Bosons with three-body repulsion on the lattice of corner-sharing octahedra at filling 2

Each site of the infinite lattice of corner-sharing octahedra (the anion sites of a cubic perovskite) holds any number of bosons, n = b†b. A site has 8 neighbours.
H = −Σ_⟨ij⟩ K_ij + Σ u_i, with K_ij = b_i†b_j + h.c. and u = −2n(n − 1) + (16/3)n(n − 1)(n − 2).
Bound e, the lowest energy per site at mean density ⟨n⟩ = 2.

Bounds and percentage ranges are rounded outwards (lower ends down, upper ends up), and the tail's coefficients down. Gaps and other percentages come from the printed numbers.

Anderson's bound writes H as a sum of overlapping cluster Hamiltonians h, each at least its lowest level. Single bonds need no chemical potential here. Each h conserves N = Σ n, so small N can be diagonalized (levels at or near the minimum are rounded down, to certified floors). For the tail of large N, h is bounded by a sum of one-site floors, since ±K_ij ≤ n_i + n_j.
A bond has h = −K₁₂ + (1/8)(u₁ + u₂). On |2, 2⟩, |3, 1⟩, |4, 0⟩ (symmetrized) it is [−1, −2√3, 0; −2√3, 5/2, −2; 0, −2, 13]. For N = 0…4 the lowest levels are 0, −1, −2.266, −3.041, −3.2005. For whole n the floor is (2/3)n³ − 2.25n² + (7/12)n ≥ 2n − 6.5 on each end, so h ≥ 2N − 13, which is at least −3 from N = 5 on. So e ≥ 4 × (−3.2005) ≥ −12.802.

For the star of bonds around a site, let h be 0.56u − 4.07n at the centre, plus the mean of 0.44u − 2.07n − 4K over its 8 neighbours. For N = 0…21 the lowest levels are 0, −4.537, −11.015, −12.29, −13.446, −14.51, −15.499, −16.421, −17.282, −18.085, −18.831, −19.518, −20.143, −20.701, −21.186, −21.584, −21.879, −22.047, −22.0569, −21.873, −21.469, −20.833, and none is below −19.958 from there to N = 27. For whole n the floor is (224/75)n³ − 10.08n² − (293/300)n ≥ 3n − 24.38 on the centre and (22/75)n³ − 0.99n² − 0.062084n ≥ 3n − 10.177 on each of 8 tips, so h ≥ 3N − 105.796, which is at least −21.796 from N = 28 on. The stars add up to H with u replaced by u − 6.14n, so e ≥ 12.28 − 22.0569 ≥ −9.777.

Trial states bound e from above. The best Gutzwiller product of one-site states that was found has probabilities P(0), P(1), … ≈ 0.012, 0.175, 0.618, 0.189, 0.006, <0.001, … with |⟨b⟩| = 1.17. From its unrounded amplitudes, on-site energy 1.905 and hopping −10.953 give e ≤ −9.048. Products of clusters of 2 sites, holding 1/8 of the bonds, give −9.072. Those of 3 sites, holding 1/4 of the bonds, give −9.101. Those of 4 sites, holding 5/16 of the bonds, give −9.116.

In the table, a cluster's bonds first have equal weights within a class, each with its share of its ends. Then each u, n and bond gets its own weight. The chemical potential is optimized for every entry. Sectors up to the listed N are certified one by one, on symmetric states, which hold the lowest level by Perron–Frobenius. Gaps from the reweighted bounds to −9.116 are relative to T = 11.0, the size of the hopping energy in the cluster product.
clusters | sites | N ≤ | states in the largest sector | e ≥ (equal) | e ≥ (reweighted) | gap | seconds
bonds | 2 | 24 | 13 | −12.802 | −12.802 | 34% | 0.05
triangles | 3 | 9 | 12 | −11.392 | −11.392 | 21% | 0.03
two triangles on one bond | 4 | 12 | 140 | −10.800 | −10.757 | 15% | 0.2
stars | 9 | 31 | 18083 | −9.797 | −9.777 | 6.0% | 22

Once averaged over the lattice's symmetries, a state has the same ⟨n⟩, ⟨u⟩ and ⟨K⟩ throughout each class, and reweighting exploits that. The optimum of the equally weighted stars has these uncertified averages:
part | averages | its best share of the class's u or K
α: 1 site of degree 8 | ⟨n⟩ = 2.00, ⟨u⟩ = 1.89 | 0.56
β: 8 sites of degree 1 | ⟨n⟩ = 2.00, ⟨u⟩ = 1.20 | 0.44
8 bonds α–β | ⟨K⟩ = 2.84 | 1.00
After reweighting, ⟨u⟩ = 1.57 on sites and ⟨K⟩ = 2.84 on bonds. Leaving the weights of n or of u unoptimized gives −9.782 or −9.797. With all weights free, also making equivalent sites agree on every P(n) up to n = 5 gives −9.775. At the reweighted optimum (−9.777) the 9-site cluster has N = 18, and P(n) ≈ 0.011, 0.168, 0.635, 0.181, 0.005, <0.001, … on a site of degree 8, against 0.012, 0.174, 0.620, 0.188, 0.006, <0.001, … in the cluster product. Thus −9.775 ≤ e ≤ −9.116, and the Gutzwiller bound is too high by 0.61% to 6.7% of T.

With the hopping scaled by s, using reweighted two triangles on one bond:
s | e ≥ | Gutzwiller e ≤ | its largest |⟨b⟩|
1/4 | −4.362 | −4.000 | 0
1/2 | −5.702 | −4.495 | 0.85
3/4 | −7.964 | −6.480 | 1.09
5/4 | −13.833 | −11.904 | 1.22
3/2 | −17.077 | −14.940 | 1.25
2 | −23.876 | −21.359 | 1.28
As e is concave in s, the true hopping energy at s = 1 is at least (−23.876 + 9.116)/1 = −14.76 and at most (−9.116 + 5.702)/0.5 = −6.828.